Boundary terms in a cluster bound for the spinless t–V model on the Lieb lattice at n = 2/9

Spinless fermions move on an infinite two-dimensional lattice with sites A, B and C in each cell. Each cell's bonds, with the far end's cell offset in brackets, are A–B, A–C, B–A(1,0), C–A(0,1). Coordination numbers are 4 for A, and 2 for B and C.

  H = Σ_bonds [−t T_ij + V n_i n_j],

with T_ij = c†_i c_j + h.c. and n_i = c†_i c_i. Here t = 1 and V = 1.5. There are n = 2/9 fermions per site, or 2/3 per cell, and e is the ground-state energy per site.

Take the cluster A00 B00 C00 A01 B01 A10 C10, with sites numbered 1 to 7 in that order. Sites are named by position, so B10 is site B of cell (1,0). Which equalities between the means of equivalent operators raise its lower bound on e most, starting from equal weights?

Bounds are rounded outwards (lower ones down, upper ones up). Gaps and percentages come from the printed numbers.

Averaging a ground state over the lattice's symmetries keeps its energy and gives equivalent terms equal means. The equivalent sites are B ~ C. So if a cluster operator h has the same total coefficient, for each type of term, as one cell of H − μ Σ n_i, then 3e − (2/3)μ = ⟨h⟩, which is at least the lowest level λ of h over all sectors of particle number. Each bound has its own best μ, and a cluster's means refer to a mixture of the lowest states of h with the right density. The cluster has the bonds 12 13 26 34 45 67. Equal weights give
  h = −(2/3)(T_12 + T_13 + T_26 + T_34 + T_45 + T_67) + (n_1 n_2 + n_1 n_3 + n_2 n_6 + n_3 n_4 + n_4 n_5 + n_6 n_7) − μ[(1/3)(n_1 + n_4 + n_6) + 0.5(n_2 + n_3 + n_5 + n_7)],
and e ≥ −0.5962 at μ ≈ −2.17. The largest sector has 35 states. Some of the means that should agree are (uncertified)
  T_12 0.405, T_26 0.556, T_45 0.398;
  n_1 0.243, n_4 0.362;
  n_2 0.234, n_5 0.111.

Upper bounds come from trial states. Uncorrelated sites, filled at random, have energy 8/81. A Hartree–Fock state with about equal densities on equivalent sites gives e ≤ −0.4578. Separate strips holding 11/12 of the bonds, in matrix-product states of bond dimension 50, give e ≤ −0.4453. A gap is the distance from a lower bound to −0.4578, relative to the energy 8/81 + 0.4578 ≈ 0.5566 gained over the uncorrelated sites.

If operators F and G are equivalent in the lattice, a multiple of F − G may be added to h, and the best one forces ⟨F⟩ = ⟨G⟩. Below, operators are averaged over the permutations generated by (2 3)(4 6)(5 7). For the five types of operator whose means disagree most, among simple ones on up to three orbitals, imposing just the most violated relation gives
  T_27 − T_57, with mean 0.356: e ≥ −0.5465;
  T_15 − T_47, with mean 0.263: e ≥ −0.5641;
  T_26 − T_45, with mean 0.158: e ≥ −0.5884;
  n_4 T_27 − n_1 T_57, with mean 0.155: e ≥ −0.5590;
  n_4 T_17 − n_1 T_47, with mean 0.143: e ≥ −0.5665.
Each step below makes such trials and keeps the best, reoptimizing all coefficients. An arrow is a translation, and ~ another symmetry.
step | F | G | their sites | ⟨F⟩, ⟨G⟩ before | both after | lower bound | its rise as a share of the starting gap
1 | T_27 | T_57 | B00 C10 ~ B01 C10 | 0.296, −0.060 | 0.173 | −0.5465 | 36%
2 | n_2 | n_5 | B00 → B01 | 0.223, 0.130 | 0.175 | −0.5417 | 3.5%
3 | n_2 n_4 | n_4 n_7 | B00 A01 ~ A01 C10 | 0.058, 0.043 | 0.052 | −0.5409 | 0.6%
4 | n_4 | n_1 | A01 → A00 | 0.334, 0.274 | 0.311 | −0.5403 | 0.4%
5 | T_45 | T_26 | A01 B01 ~ B00 A10 | 0.422, 0.392 | 0.408 | −0.5395 | 0.6%
6 | n_2 T_34 | n_5 T_67 | B00 C00 A01 ~ B01 A10 C10 | 0.053, 0.044 | 0.049 | −0.5393 | 0.1%
7 | T_12 | T_26 | A00 B00 ~ B00 A10 | 0.416, 0.407 | 0.410 | −0.5391 | 0.1%
8 | n_2 T_14 | n_5 T_14 | B00 A00 A01 ~ B01 A00 A01 | 0.022, 0.016 | 0.019 | −0.5390 | 0.1%
9 | T_24 | T_15 | B00 A01 ~ A00 B01 | 0.138, 0.125 | 0.133 | −0.5389 | 0.1%
10 | n_2 T_57 | n_5 T_23 | B00 B01 C10 ~ B01 B00 C00 | 0.033, 0.029 | 0.031 | −0.5386 | 0.2%
11 | n_4 T_57 | n_4 T_23 | A01 B01 C10 ~ A01 B00 C00 | 0.023, 0.018 | 0.021 | −0.5383 | 0.2%
12 | n_4 T_15 | n_1 T_24 | A01 A00 B01 ~ A00 B00 A01 | −0.009, −0.012 | −0.011 | −0.5379 | 0.3%
13 | n_2 T_47 | n_5 T_17 | B00 A01 C10 ~ B01 A00 C10 | 0.020, 0.015 | 0.017 | −0.5375 | 0.3%
14 | n_5 T_67 | n_5 T_13 | B01 A10 C10 ~ B01 A00 C00 | 0.056, 0.049 | 0.052 | −0.5373 | 0.1%

At step 2 the largest mismatch, 0.112 between T_12 and T_45, would have gained 0.0015, against 0.0048 for the one kept. Steps 1, 3, 6, 8, 9, 10, 11, 12, 13 and 14 bring in operators that h did not contain. Rounded to three decimals, the final certificate, at μ = −1.654, adds to h
  0.795(T_27 − T_57) − 0.468(n_2 − n_5) + 0.766(n_2 n_4 − n_4 n_7) + 0.374(n_4 − n_1) + 0.111(T_45 − T_26) + 0.773(n_2 T_34 − n_5 T_67) + 0.544(T_12 − T_26) + 0.133(n_2 T_14 − n_5 T_14) + 0.341(T_24 − T_15) + 0.492(n_2 T_57 − n_5 T_23) + 0.568(n_4 T_57 − n_4 T_23) + 0.778(n_4 T_15 − n_1 T_24) + 0.569(n_2 T_47 − n_5 T_17) + 0.195(n_5 T_67 − n_5 T_13).
With 0, 1, 2, … fermions the lowest levels are about 0.00, −0.509, −0.510, −0.508, 0.79, 2.87, 6.61, 10.96. The proved minimum gives e ≥ [−0.5096 − 1.654 × 2/3]/3 ≥ −0.5375. A separate certificate, not shown, has less rounded coefficients, and its own minimum over all particle numbers gives −0.5373.

Optimizing the weights of H's terms imposes 6 relations and gives −0.5711. Whole families add to that:
family | more relations | lower bound | share of that gap closed
+ T_ij | 4 | −0.5394 | 28%
+ n_k T_ij | 30 | −0.5394 | 28%
+ n_i n_j | 4 | −0.5702 | 0.8%
+ the families on up to two orbitals together | 8 | −0.5387 | 29%
+ the families on up to three orbitals together | 47 | −0.5370 | 30%
The single families' largest mismatches at the optimized weights are T_27 0.255 against T_57 −0.232; n_4 T_27 0.101 against n_1 T_57 −0.100; n_4 n_7 0.052 against n_2 n_4 0.049.
The family n_k n_i n_j, with nine relations, gains next to nothing alone and has no row. The last row took 0.1 s from a warm start, and the 14 chosen relations reach 99.5% of its gain over their starting point.

The gap 0.0792 of the best bound splits among the terms of H by the difference of their uncertified means:
term | coefficient per site | mean in the bound | in the best trial state | part of the gap
T_ij | −4/3 | 0.4105 | 0.3742 | 0.048
n_i n_j | 2 | 0.0052 | 0.0206 | 0.031

Result: −0.5370 ≤ e ≤ −0.4578, a gap of 14%. The lower bound comes from adding the families on up to three orbitals together, by a separate certificate that is not shown.